Bounds on the magnetization of the extended Hubbard model of polythienoacene

An infinite chain of C2S units is modelled by one π orbital on each of the sites A, B (carbon); C (sulfur). Each cell's bonds, with the far end's cell offset in brackets, are of three types:
  α: A–B, with t = 2.6
  β: B–A(1), with t = 2.2
  γ: A–C, C–B(1), with t = 1.7
Coordination numbers are 3 for A and B, and 2 for C.

  H = Σ_bonds [−t T_ij + V q_i q_j] + Σ_sites (U/2) q_i²,

with T_ij = Σ_σ (c†_iσ c_jσ + h.c.) and q_i = n_i − Z_i. Here V = 1.5 and U = 6; Z = 1 on A and B; Z = 2 on C. Energies are in eV. There are n = 4/3 electrons per site, or 4 per cell. Let m be twice the total Sᶻ per site, and e(m) the lowest energy per site at that m. How large can m be in a ground state, with and without a field term −b m?

Bounds are rounded outwards (lower ones down, upper ones up), the lines' intercepts down and trial values Φ up. Percentages come from the printed numbers, and the percentage of saturation is rounded up.

Lower bounds come from Anderson's argument. In a symmetry-averaged state equivalent terms have equal means, so one cell of H − μ Σ q_i − 2bSᶻ has the same mean as any cluster operator h with the same total coefficient for each type of term. That mean is at least the lowest level of h over all particle numbers. The equivalent sites are A ~ B. The coefficients are optimized on the sites B0 A1 B1 C1, and then on A0 B0 C0 A1 B1 A2 B2, there with T_ij and S_i·S_j allowed on further pairs (S_i the spin at i), in 8 s a point. Sites are named by position, so B1 is site B of cell 1. Upper bounds are from matrix-product states of bond dimension up to 56. The gap between the two is given relative to the energy 1.799 that the lowest trial state gains over uncorrelated sites, filled at random so as to minimize just the on-site terms. These have energy 0.

At m = 1/6, with sites numbered from 1 as listed, the coefficients on four sites, at μ = 1.32 and b = 0.76, round to
  h = −2.6 T_23 − 2.2 T_12 − 3.4 T_24 + 0.18 q_1² + 5.35 q_2² + 0.47 q_3² + 3 q_4² + 1.5 q_2 q_3 + 1.5 q_1 q_2 + 3 q_2 q_4 − 0.21 q_1 − 2.11 q_2 − 0.32 q_3 − 1.32 q_4 + 0.13 Sᶻ_1 − 2.82 Sᶻ_2 − 0.35 Sᶻ_3 − 1.52 Sᶻ_4.
With 0, 1, 2, … electrons the lowest levels are about 32.28, 11.93, −0.21, −5.13, −6.55, −6.727, −6.724, −3.75, 6.36. The proved minimum gives e ≥ [−6.7268 + 0.76 × 0.5]/3 ≥ −2.116.

At m = 1/2, the coefficients on four sites, at μ = 1.9 and b = 3.21, round to
  h = −2.6 T_23 − 2.2 T_12 − 3.4 T_24 + 0.08 q_1² + 5.82 q_2² + 0.1 q_3² + 3 q_4² + 1.5 q_2 q_3 + 1.5 q_1 q_2 + 3 q_2 q_4 − 1.16 q_1 − 1.36 q_2 − 1.28 q_3 − 1.9 q_4 − 2.53 Sᶻ_1 − 7.26 Sᶻ_2 − 3.05 Sᶻ_3 − 6.42 Sᶻ_4.
The levels are about 34.60, 12.04, −0.24, −5.48, −7.91, −8.404, −8.401, −7.90, 5.20. The proved minimum gives e ≥ [−8.4038 + 3.21 × 1.5]/3 ≥ −1.197. A separate certificate, not shown, has less rounded coefficients, and its own minimum over all particle numbers gives −1.196.

The table's other lower bounds, including all those on 7 sites, come from separate certificates that are not shown. Unless stated otherwise, what follows uses the better lower bound in each row. Full polarization is m = 2/3. Each certificate holds at every m, as a line of slope b below e(m).
m | lower bound, 4 sites | lower bound, 7 sites | upper bound | gap | the better bound's line
0 | −2.175 | −1.924 | −1.799 | 6.9% | −1.924
1/6 | −2.116 | −1.797 | −1.564 | 13% | −2.061 + 1.584m
2/9 | −2.042 | −1.694 | −1.453 | 13% | −2.161 + 2.099m
1/3 | −1.716 | −1.428 | −1.210 | 12% | −2.302 + 2.62m
4/9 | −1.372 | −1.125 | −0.958 | 9.3% | −2.368 + 2.796m
1/2 | −1.196 | −0.968 | −0.830 | 7.7% | −2.404 + 2.872m
2/3 | −0.647 | −0.469 | −0.437 | 1.8% | –
At full polarization any large enough b will do, so no line is listed.

Without a field, no line may lie above a trial energy at the ground state's m. Here the state with m = 0 reaches −1.799, so m ≤ (−1.799 + 2.061)/1.584 ≤ 0.17. That is 26% of saturation at most. By convexity and spin reversal e(0) is the minimum, so full polarization costs at least −0.469 + 1.799 = 1.33 and at most −0.437 + 1.924 = 1.487 eV per site. To beat the state with m = 1/3, saturation needs b ≥ (−0.469 + 1.210)/(1/3) ≥ 2.223.

In a field, m minimizes e − bm. A line a + sm and a trial value Φ of e − bm then require a + (s − b)m ≤ Φ.
  At b = 0.6 the state with m = 0 reaches −1.799, so m ≤ (−1.799 + 2.161)/(2.099 − 0.6) ≤ 0.25.
  At b = 1.1 the state with m = 0 reaches −1.799, so m ≤ (−1.799 + 2.302)/(2.62 − 1.1) ≤ 0.34.
  At b = 1.7 the state with m = 1/6 reaches −1.847, so m ≤ (−1.847 + 2.404)/(2.872 − 1.7) ≤ 0.48.
  At b = 2.3 the state with m = 4/9 reaches −1.980, so m ≥ (−1.980 + 1.924)/(0 − 2.3) ≥ 0.02.

Convexity also brackets the field that holds a given m between chords:
  m = 1/6: b ≥ (−1.797 + 1.799)/(1/6) ≥ 0.01 and b ≤ (−0.437 + 1.797)/0.5 ≤ 2.72
  m = 2/9: b ≥ (−1.694 + 1.799)/(2/9) ≥ 0.47 and b ≤ (−0.437 + 1.694)/(4/9) ≤ 2.83
  m = 1/3: b ≥ (−1.428 + 1.799)/(1/3) ≥ 1.11 and b ≤ (−0.437 + 1.428)/(1/3) ≤ 2.98
  m = 4/9: b ≥ (−1.125 + 1.564)/(5/18) ≥ 1.58 and b ≤ (−0.437 + 1.125)/(2/9) ≤ 3.10
  m = 1/2: b ≥ (−0.968 + 1.564)/(1/3) ≥ 1.78 and b ≤ (−0.437 + 0.968)/(1/6) ≤ 3.19